Where Temple's bound loses for ³Σ⁺ and ³Π in Li₂He⁶⁺ (line with spacings R and 2R, R = 1 bohr)

Two electrons move in the continuum around fixed nuclei: Li(1), He and Li(2) lie on a line in that order, with spacings R and 2R, where R = 1. In atomic units Ĥ = h₁ + h₂ + 1/r₁₂, with h = −∇²/2 − 3/r_Li(1) − 2/r_He − 3/r_Li(2). Energies omit the nuclear repulsion, 6/1 + 6/2 + 9/3 = 12. The point group is C∞v, of whose rotations about the z axis only multiples of 45° are used to sort the states. In each of the sectors ³Σ⁺ (totally symmetric) and ³Π (transforming like x), the levels are E₀ ≤ E₁ ≤ …, with each multiplet counted once. How is a trial function's residual spread over kinetic energy, and what does weighting it gain?

Bounds are rounded outwards (lower ones and ρ down, upper ones up), and gaps and percentages come from the printed numbers. Gaps, w and w·m are rounded up, and shares of ‖r‖² down.

Certified lower bounds on the levels of h include −7.729 (1σ), −6.531 (2σ), −5.509 (3σ), −3.722 (1π) and −3.006 (2π). Their sums bound the levels of Ĥ, as the repulsion is positive. Bazley's projection, 1/r₁₂ ≥ (Q r₁₂ Q)⁻¹ with Q spanned by the pairs of 28 orbitals, restores part of it:

sector | some low configurations without repulsion | Bazley's E₀ ≥ | Bazley's E₁ ≥
³Σ⁺ | 1σ 2σ −14.260, 1σ 3σ −13.238, 2σ 3σ −12.040 | −13.889 | −12.401
³Π | 1σ 1π −11.451, 1σ 2π −10.735, 2σ 1π −10.253 | −10.750 | −10.257

For a normalized ψ of K symmetrized correlated Gaussians, λ = ⟨Ĥ⟩ is an upper bound and r = (Ĥ − λ)ψ is the residual. If λ < ρ ≤ E₁, then (Ĥ − E₀)(Ĥ − ρ) ≥ 0, which gives Temple's E₀ ≥ λ − ‖r‖²/(ρ − λ). Even with half its kinetic energy, h is certified to stay above −14.4. So with T the electrons' kinetic energy and any s > 0, Ĥ + c ≥ (T + s)/2 for c = 28.8 + s/2. Dividing the product by Ĥ + c discounts the residual's short wavelengths, and gives the weighted bound E₀ ≥ λ − μ(ρ + c)/(ρ − λ) for a certified μ ≥ 2⟨r|(T + s)⁻¹|r⟩. Both norms are rounded up far enough to cover the rounding of λ.

Both norms come from m(t) = ⟨r|exp(−tT)|r⟩, in which kinetic energies above about 1/t are damped: ‖r‖² = m(0), and μ must be at least 2∫exp(−st)m(t)dt over t > 0. That integrand is convex, so trapezoids overestimate it, and any μ ≥ Σ w·m will do. The weight w is exp(−st) times the lengths of the intervals beside t, with 2/s for the unbounded one. Each sector's first table has m for several bases, and that sum for the largest, all rounded up. Its second compares some smaller bases' gaps with their error, estimated by the height δ of their λ above the best one.

³Σ⁺ has ρ = −12.401, s = 5 and c = 31.3:

t | m, K = 16 | m, K = 64 | m, K = 256 | w | w·m
0 | 16.0 | 2.67 | 0.472 | 1.00×10⁻⁶ | 4.72×10⁻⁷
1×10⁻⁶ | not computed | not computed | 0.0273 | 5.00×10⁻⁶ | 1.37×10⁻⁷
5×10⁻⁶ | not computed | not computed | 0.00789 | 1.90×10⁻⁵ | 1.50×10⁻⁷
2×10⁻⁵ | not computed | 0.366 | 0.00277 | 9.50×10⁻⁵ | 2.64×10⁻⁷
0.0001 | 6.66 | 0.133 | 0.000919 | 0.000480 | 4.42×10⁻⁷
0.0005 | 2.44 | 0.0352 | 0.000288 | 0.00190 | 5.48×10⁻⁷
0.002 | 0.884 | 0.0106 | 9.58×10⁻⁵ | 0.00941 | 9.02×10⁻⁷
0.01 | 0.206 | 0.00257 | 2.11×10⁻⁵ | 0.0457 | 9.65×10⁻⁷
0.05 | 0.0324 | 0.000457 | 2.64×10⁻⁶ | 0.148 | 3.91×10⁻⁷
0.2 | 0.00492 | 6.05×10⁻⁵ | 2.55×10⁻⁷ | 0.203 | 5.18×10⁻⁸

The sum is at most 4.33×10⁻⁶. With μ = 4.33×10⁻⁶ and λ = −13.8845216 the gap is 4.33×10⁻⁶·18.899/1.4835216 ≤ 0.0000552, against Temple's 0.472/1.4835216 ≤ 0.319. So E₀ ∈ [−13.8845768, −13.8845216].

K | λ | δ | ‖r‖² | μ | Temple gap/δ | weighted gap/δ
4 | −13.604 | 0.281 | 39.1 | 0.440 | 116 | 25
8 | −13.812 | 0.0725 | 29.5 | 0.147 | 288 | 27
16 | −13.869 | 0.0155 | 16.0 | 0.0331 | 703 | 27
32 | −13.8823 | 0.00222 | 8.15 | 0.00510 | 2478 | 29
64 | −13.88432 | 0.000202 | 2.67 | 0.000517 | 8911 | 33

³Π has ρ = −10.257, s = 10 and c = 33.8 (its Gaussians also reach ³Φ, which Bazley's bound puts above −9.719):

t | m, K = 16 | m, K = 64 | m, K = 256 | w | w·m
0 | 7.62 | 2.09 | 0.433 | 5.00×10⁻⁶ | 2.17×10⁻⁶
5×10⁻⁶ | not computed | not computed | 0.0371 | 2.00×10⁻⁵ | 7.42×10⁻⁷
2×10⁻⁵ | not computed | 0.535 | 0.0140 | 9.50×10⁻⁵ | 1.33×10⁻⁶
0.0001 | not computed | 0.214 | 0.00528 | 0.000480 | 2.54×10⁻⁶
0.0005 | 1.56 | 0.0710 | 0.00230 | 0.00190 | 4.37×10⁻⁶
0.002 | 0.717 | 0.0277 | 0.00108 | 0.00932 | 1.01×10⁻⁵
0.01 | 0.216 | 0.00805 | 0.000385 | 0.0435 | 1.68×10⁻⁵
0.05 | 0.0516 | 0.00147 | 8.60×10⁻⁵ | 0.116 | 9.98×10⁻⁶
0.2 | 0.00862 | 0.000195 | 1.17×10⁻⁵ | 0.0474 | 5.55×10⁻⁷

The sum is at most 4.86×10⁻⁵. With μ = 4.86×10⁻⁵ and λ = −10.73718 the gap is 4.86×10⁻⁵·23.543/0.48018 ≤ 0.00239, against Temple's 0.433/0.48018 ≤ 0.902. So E₀ ∈ [−10.73957, −10.73718].

K | λ | δ | ‖r‖² | μ | Temple gap/δ | weighted gap/δ
2 | −10.387 | 0.350 | 21.7 | 0.364 | 477 | 188
4 | −10.561 | 0.176 | 15.6 | 0.140 | 292 | 62
8 | −10.667 | 0.0702 | 11.0 | 0.0692 | 382 | 57
16 | −10.719 | 0.0182 | 7.62 | 0.0293 | 906 | 82

At most 2.72 m(t) of ‖r‖² can lie at kinetic energies T < 1/t, so the rest lies higher. That share is shown for the largest basis, using a lower bound on its ‖r‖². The table also gives the factors by which the error and the two norms fall as K grows, and the enclosure's width relative to the ionization energy (the ion's ground energy, from a separate trial function, less this level's upper bound: −7.728 + 13.884 = 6.156 for ³Σ⁺, −7.728 + 10.737 = 3.009 for ³Π).

sector | share of ‖r‖² | K | δ falls by | μ by | ‖r‖² by | width | seconds for the largest basis
³Σ⁺ | 1 − 2.72·0.0273/0.471 ≥ 84% at T > 1000000 | 16 → 64 | 77 | 64 | 6.0 | 0.00090% | 48
³Π | 1 − 2.72·0.0371/0.432 ≥ 76% at T > 200000 | 4 → 16 | 9.7 | 4.8 | 2.0 | 0.079% | 76